The Ising ferromagnet in a field on a three-dimensional net with coordination 5 and 8, from its Lee–Yang zeros

The infinite net has sites A, B and C in each cell (r₁,r₂,r₃). The bonds are A–A(0,0,1), A–B(−1,0,0), A–C, A–C(0,−1,−1), B–B(0,1,0), B–C, B–C(0,−1,−1), C–C(0,1,0), C–C(0,0,1) and their translates, where a bare letter means cell 0. Relative to all spins up, each bond of unlike spins has weight u = e^(−2βJ) = 3/4, and each down spin z = e^(−2βh) = 1/3. Bound p = lim (ln Z)/N per site.

Bounds, including that on the zeros' angle, are rounded outwards (lower ones down, upper ones up). Gaps come from the printed numbers.

By Lee and Yang all zeros lie at z = e^(iθ), so p is the mean of g(x) = ½ ln(4/9 + (1/3)x) over x = 2 − 2cos θ in [0, 4], and g's derivatives alternate in sign. The cluster expansion p = Σ bₖzᵏ gives cₖ = ⟨cos kθ⟩ = −k bₖ, and then ⟨x⟩ = 2 − 2c₁, ⟨x²⟩ = 6 − 8c₁ + 2c₂, and so on.

A cell has two sites of coordination 5 and one site of coordination 8, nine bonds, no triangles and twelve four-rings. Expanding the density of down spins on Weitz's tree of self-avoiding walks gives, per cell of three sites:
3b₁ = 2u⁵ + u⁸, so c₁ ≈ −0.1916
3b₂ = 3u⁸ − 4u¹⁰ + 4u¹¹ − 4u¹³ + 2u¹⁴ − (5/2)u¹⁶, so c₂ ≈ −0.1064
3b₃ = 6u¹¹ − 18u¹³ + 18u¹⁴ + (38/3)u¹⁵ − 40u¹⁶ + 18u¹⁷ + 22u¹⁸ − 40u¹⁹ + 6u²⁰ + 22u²¹ − 16u²² + (31/3)u²⁴, so c₃ ≈ −0.05825
3b₄ = 14u¹⁴ − (135/2)u¹⁶ + 76u¹⁷ + 109u¹⁸ − 276u¹⁹ + 57u²⁰ + 332u²¹ − 406u²² − 56u²³ + 471u²⁴ − 292u²⁵ − 159u²⁶ + 356u²⁷ − 85u²⁸ − 140u²⁹ + 118u³⁰ − (209/4)u³², so c₄ ≈ −0.04304
3b₅ = 36u¹⁷ − 242u¹⁹ + 311u²⁰ + 646u²¹ − 1598u²² − 104u²³ + 3108u²⁴ − (14578/5)u²⁵ − 2060u²⁶ + 5944u²⁷ − 2455u²⁸ − 4470u²⁹ + 6260u³⁰ − 386u³¹ − 4993u³² + 3636u³³ + 1078u³⁴ − 3100u³⁵ + 926u³⁶ + 956u³⁷ − 872u³⁸ + (1476/5)u⁴⁰, so c₅ ≈ −0.03709
The next cₖ are about −0.0322, −0.0263.

For k = 0, 1, …, the moments mₖ = ⟨xᵏ⟩ begin 1, 78091/32768, then about 7.31983, 24.5871, 86.3448, 311.385. The means of (4 − x)xᵏ begin 52981/32768, then about 2.21277, 4.69218, 12.0037, 33.9939. These means, and the rules and series below, use the unrounded cₖ.

A Gauss, Radau or Lobatto rule replaces the spectrum by a few weighted nodes with the same moments up to order K, fixing none, one or both ends of x's range as nodes. The others are the roots of a polynomial that is orthogonal under the weight which vanishes at those ends. The rule integrates a Hermite interpolant of g, whose remainder has one sign, so rules with a node at 0 give lower bounds and the others upper bounds.
K = 1: Lobatto gives 0.4042 g(0) + 0.5958 g(4) ≈ −0.164 + 0.171, so p ≥ 0.007.
   Gauss gives g(2.383), so p ≤ 0.108.
K = 2: Radau gives 0.2241 g(0) + 0.7759 g(3.071) ≈ −0.091 + 0.149, so p ≥ 0.058.
   Radau gives 0.6144 g(1.369) + 0.3856 g(4) ≈ −0.032 + 0.111, so p ≤ 0.079.
K = 3: Lobatto gives 0.1433 g(0) + 0.5552 g(2.121) + 0.3015 g(4) ≈ −0.0581 + 0.0391 + 0.0867, so p ≥ 0.0677.
   Gauss, from the roots of x² − 4.3543x + 3.0571, gives 0.42060 g(0.87989) + 0.57940 g(3.4744) ≈ −0.06397 + 0.13663, so p ≤ 0.0727.
K = 4: Radau, from the roots of x² − 5.144444x + 5.484051, gives 0.0991793 g(0) + 0.419380 g(1.50814) + 0.481441 g(3.63631) ≈ −0.0402 − 0.0114 + 0.1215, so p ≥ 0.0699.
   Radau, from the roots of x² − 3.35495x + 1.68942, gives 0.3086 g(0.6170) + 0.4539 g(2.738) + 0.2375 g(4) ≈ −0.0664 + 0.0693 + 0.0683, so p ≤ 0.0712.

Gaps are relative to the last row's midpoint, p ≈ 0.0707.
K | p ≥ | p ≤ | gap/p
5 | 0.07045 | 0.07081 | 0.51%
6 | 0.070602 | 0.070700 | 0.14%
7 | 0.070643 | 0.070672 | 0.041%
These rules and 7 exact moments took 2 s. The cluster expansion begins with about 0.06386 + 0.005910 + 0.0007192 + 0.0001328 ≈ 0.07062. Over a range of z, K = 7 gives:
z | p ≥ | p ≤
1/10 | 0.019709 | 0.019710
1/4 | 0.051570 | 0.051574
1/3 | 0.070643 | 0.070672
1/2 | 0.11215 | 0.11277
3/4 | 0.180 | 0.192
9/10 | 0.209 | 0.254

The magnetization is M = ⟨(8/9)/(4/9 + (1/3)x)⟩. That function's derivatives have the opposite signs, so the K = 7 rules swap sides and give 0.84267 ≤ M ≤ 0.84310. The lowest node of the upper rule for p, x = 0.298, proves that zeros come within 0.553 radians of z = 1.